Ground state of a quantum graph with two independent loops and seven Dirichlet ends

The wires are AB, AD, BC, CE, DF, EJ, FG, FH, GH, GJ, HI, HK, KL, AO, BO, CO, DO, EO, JO, KO of length 1. On each, the Hamiltonian is −d²/dx². At an end marked O, ψ = 0. At the vertices A to L, ψ is continuous and its outgoing slopes add up to zero. Bound the lowest level λ₁.

Bounds are rounded outwards (lower ones down, upper ones up), and the tabulated energies are rounded up. Gaps come from the printed bounds.

The total length is 20, and cutting HI or KL would isolate a part from O, so rearrangement onto an interval with one free end gives λ₁ ≥ π²/1600 ≥ 0.00616.

The torsion function w solves −w″ = 1. Its vertex values, named after the vertices, obey Σ(own − neighbour's)/ℓ = Σℓ/2, summed over a vertex's wires, of lengths ℓ:

6A − 2B − 2D = 3
−2A + 6B − 2C = 3
−2B + 6C − 2E = 3
−2A + 6D − 2F = 3
−2C + 6E − 2J = 3
−2D + 6F − 2G − 2H = 3
−2F + 6G − 2H − 2J = 3
−F − G + 4H − I − K = 2
−2H + 2I = 1
−2E − 2G + 6J = 3
−2H + 6K − 2L = 3
−2K + 2L = 1

So (A, B, C, D, E, F, G, H, I, J, K, L) = (211, 185, 185, 289, 211, 497, 497, 546, 599, 289, 379, 432)/106.

wire | ℓ | w, with x from the first end | maximum | ∫w | ∫w²
AB | 1 | 211/106 + 27x/106 − x²/2 | 2.023 at x = 27/106 | 1.951 | 3.814
AD | 1 | 211/106 + 131x/106 − x²/2 | 2.726 at D | 2.442 | 6.009
BC | 1 | 185/106 + x/2 − x²/2 | 1.870 at x = 1/2 | 1.829 | 3.345
CE | 1 | 185/106 + 79x/106 − x²/2 | 2.023 at x = 79/106 | 1.951 | 3.814
DF | 1 | 289/106 + 261x/106 − x²/2 | 4.689 at F | 3.791 | 14.693
EJ | 1 | 211/106 + 131x/106 − x²/2 | 2.726 at J | 2.442 | 6.009
FG | 1 | 497/106 + x/2 − x²/2 | 4.814 at x = 1/2 | 4.772 | 22.773
FH | 1 | 497/106 + 51x/53 − x²/2 | 5.152 at x = 51/53 | 5.003 | 25.051
GH | 1 | 497/106 + 51x/53 − x²/2 | 5.152 at x = 51/53 | 5.003 | 25.051
GJ | 1 | 497/106 − 155x/106 − x²/2 | 4.689 at G | 3.791 | 14.693
HI | 1 | 273/53 + x − x²/2 | 5.651 at I | 5.484 | 30.100
HK | 1 | 273/53 − 57x/53 − x²/2 | 5.151 at H | 4.447 | 19.980
KL | 1 | 379/106 + x − x²/2 | 4.075 at L | 3.909 | 15.301
AO | 1 | 211/106 − 79x/53 − x²/2 | 1.991 at A | 1.079 | 1.495
BO | 1 | 185/106 − 66x/53 − x²/2 | 1.745 at B | 0.956 | 1.169
CO | 1 | 185/106 − 66x/53 − x²/2 | 1.745 at C | 0.956 | 1.169
DO | 1 | 289/106 − 118x/53 − x²/2 | 2.726 at D | 1.447 | 2.713
EO | 1 | 211/106 − 79x/53 − x²/2 | 1.991 at E | 1.079 | 1.495
JO | 1 | 289/106 − 118x/53 − x²/2 | 2.726 at J | 1.447 | 2.713
KO | 1 | 379/106 − 163x/53 − x²/2 | 3.575 at K | 1.871 | 4.568

For a positive function, the least value of −w″/w is a lower bound (Barta), so λ₁ ≥ 1/max w ≥ 0.1769. As a trial state, w gives λ₁ ≤ ∫w/∫w² ≈ 55.65/206.0, at most 0.2702.

Grounding one more vertex (ψ = 0 there) gives a lowest level of at most λ₂. The new torsion function peaks at 5.321 for A, 5.504 for B, 5.504 for C, 4.607 for D, 5.321 for E, 2.589 for F, 2.589 for G, 13/8 for H, 3.267 for I, 4.607 for J, 134/37 for K and 47/10 for L. With H grounded it has A = 3/2, B = 3/2, C = 3/2, D = 3/2, E = 3/2, F = 3/2, G = 3/2, I = 1/2, J = 3/2, K = 1, L = 3/2 and peaks on AB, on AD, on BC, on CE, on DF, on EJ, on FG and on GJ, so Barta gives λ₂ ≥ 0.615.

With more digits, the energy of w is 55.6478/205.955 ≈ 0.270194, and its variance is 20/205.955 − 0.270194² ≈ 0.024104. Temple's bound is 0.270194 − 0.024104/(0.615 − 0.270194), so λ₁ ≥ 0.2002, above Barta's 0.1769. Each further step solves −v″ = w and replaces w by v. The table gives its energy and variance, and Temple's bound both with λ₂ ≥ 0.615 and with λ₂ ≥ 0.791, which an exact count of levels proves.

step | upper | variance | lower, with 0.615 | with 0.791 | smaller gap/upper | time so far
1 | 0.2702 | 0.024104 | 0.2002 | 0.2239 | 17% | <1 ms
2 | 0.2494 | 0.00114 | 0.2462 | 0.2472 | 0.88% | 3 ms
3 | 0.247637 | 9.5×10⁻⁵ | 0.24737 | 0.24746 | 0.071% | 5 ms
4 | 0.2474897 | 8.4×10⁻⁶ | 0.247466 | 0.247474 | 0.0063% | 8 ms